The first electron miniband of a GaAs/AlGaAs superlattice with four layers in 13 nm

At zero in-plane momentum, an electron's envelope u(z) has H = −(d/dz) p (d/dz) + V, with p = (38.1/m) meV nm² for a relative mass m. These model layers repeat without end:

layer | material | d (nm) | V (meV) | m
1 | Al0.4Ga0.6As | 1 | 330 | 0.1
2 | GaAs | 6 | 0 | 0.067
3 | Al0.3Ga0.7As | 2 | 250 | 0.092
4 | GaAs | 4 | 0 | 0.067

Enclose miniband 1 for all Bloch vectors, in meV.

All bounds are rounded outwards (lower ones down, upper ones up). Widths, gaps and percentages come from the printed bounds.

A free (Neumann) cut lets u jump, so it can only lower the levels. A hard (Dirichlet) one forces u = 0, and can only raise them. Neither leaves any dependence on the Bloch vector. Cutting all four interfaces leaves boxes with levels V + p(jπ/d)², from j = 0 if free and j = 1 if hard. Here p ≈ 381, 569, 414, 569 and pπ²/d² ≈ 3760, 156, 1022, 351. Rounded outwards, the free levels start 0, 0 and the hard ones 156, 351.

Cutting through the middles of layers 1 and 3 leaves two wells.

between layers | lowest free levels ≥ | lowest hard levels ≤
1 and 3 | 40.5, 193.5 | 91.7, 371.2
3 and 1 | 61.5 | 166.2

Sorted, these put miniband 1 in [40.5, 91.7] and miniband 2 above 61.5, which doesn't separate them.

Each level is certified by a count. A layer's solution with end values u and w gives ⟨H − E⟩ = a(u² + w²) − 2buw, where q = √(|E − V|/p), a = pq cot qd and b = pq/sin qd (hyperbolic if E < V). Adding these forms gives an exact Schur complement, a cyclic matrix in which neighbouring interfaces couple by −b (the last by +b if u is antiperiodic). So the levels below E number Σ ⌊qd/π⌋, over layers with E > V, plus that matrix's negative pivots (Wittrick–Williams).

By Floquet theory the bottom of miniband 1 is the first periodic level. At E = 47.1, with p and q unrounded in the later columns:

layer | E − V | q | qd | a | b
1 | −282.9 | 0.8617 | 0.862 | 470.94 | 337.64
2 | 47.1 | 0.2878 | 1.727 | −25.74 | 165.67
3 | −202.9 | 0.7000 | 1.400 | 327.42 | 152.23
4 | 47.1 | 0.2878 | 1.151 | 73.01 | 179.20

From the interface before layer 1, the diagonal is 543.95, 445.20, 301.68, 400.43 and the corner entry −179.20. These rounded entries have pivots 544, 236, 185, 2.1, of the same signs as the exact ones, so the count is 0 + 0 = 0 and the bottom is above 47.1.

The top of miniband 1 is the first antiperiodic level. At E = 60.9:

layer | E − V | q | qd | a | b
1 | −269.1 | 0.8404 | 0.840 | 466.74 | 339.59
2 | 60.9 | 0.3273 | 1.964 | −77.09 | 201.43
3 | −189.1 | 0.6757 | 1.351 | 320.04 | 155.28
4 | 60.9 | 0.3273 | 1.309 | 49.86 | 192.66

From the interface before layer 1, the diagonal is 516.60, 389.65, 242.95, 369.90 and the corner entry 192.66. These rounded entries have pivots 517, 166, −0.86, 206, of the same signs as the exact ones, so the count is 0 + 1 = 1 and the top is below 60.9.

Bisecting on the same count gives the levels for each choice of cut:

cut at | bottom ≥ | top ≤ | excess over the last row's width | time
every interface | 0 | 156 | 1040% | –
every barrier | 40.5 | 91.7 | 274% | 0.1 s
middle of layer 1 only | 44.7 | 73.6 | 111% | 53 ms on average
middle of layer 2 only | 46.9 | 92.0 | 229% | –
middle of layer 3 only | 46.2 | 63.6 | 27% | –
middle of layer 4 only | 46.6 | 62.4 | 15% | –
no cut | 47.17 | 60.86 | – | 46 ms

The free cut in layer 1 loses about 2.5 at the bottom. Adding γu² just after it and subtracting γu² just before it changes nothing in the uncut crystal, but makes the bound 46.45 at γ = 29, 47.17 at γ = 59 and 41.71 at γ = 120 meV nm. These γ are chosen from the uncut crystal's edge state, as about half, once and twice its p(du/dz)/u ≈ 58.9 there.

With no cut, the bottom is also at most 47.18 and the top at least 60.85, so the width lies in [13.67, 13.69]. Miniband 2 starts in [93.71, 93.72], so the gap above lies in [32.85, 32.87].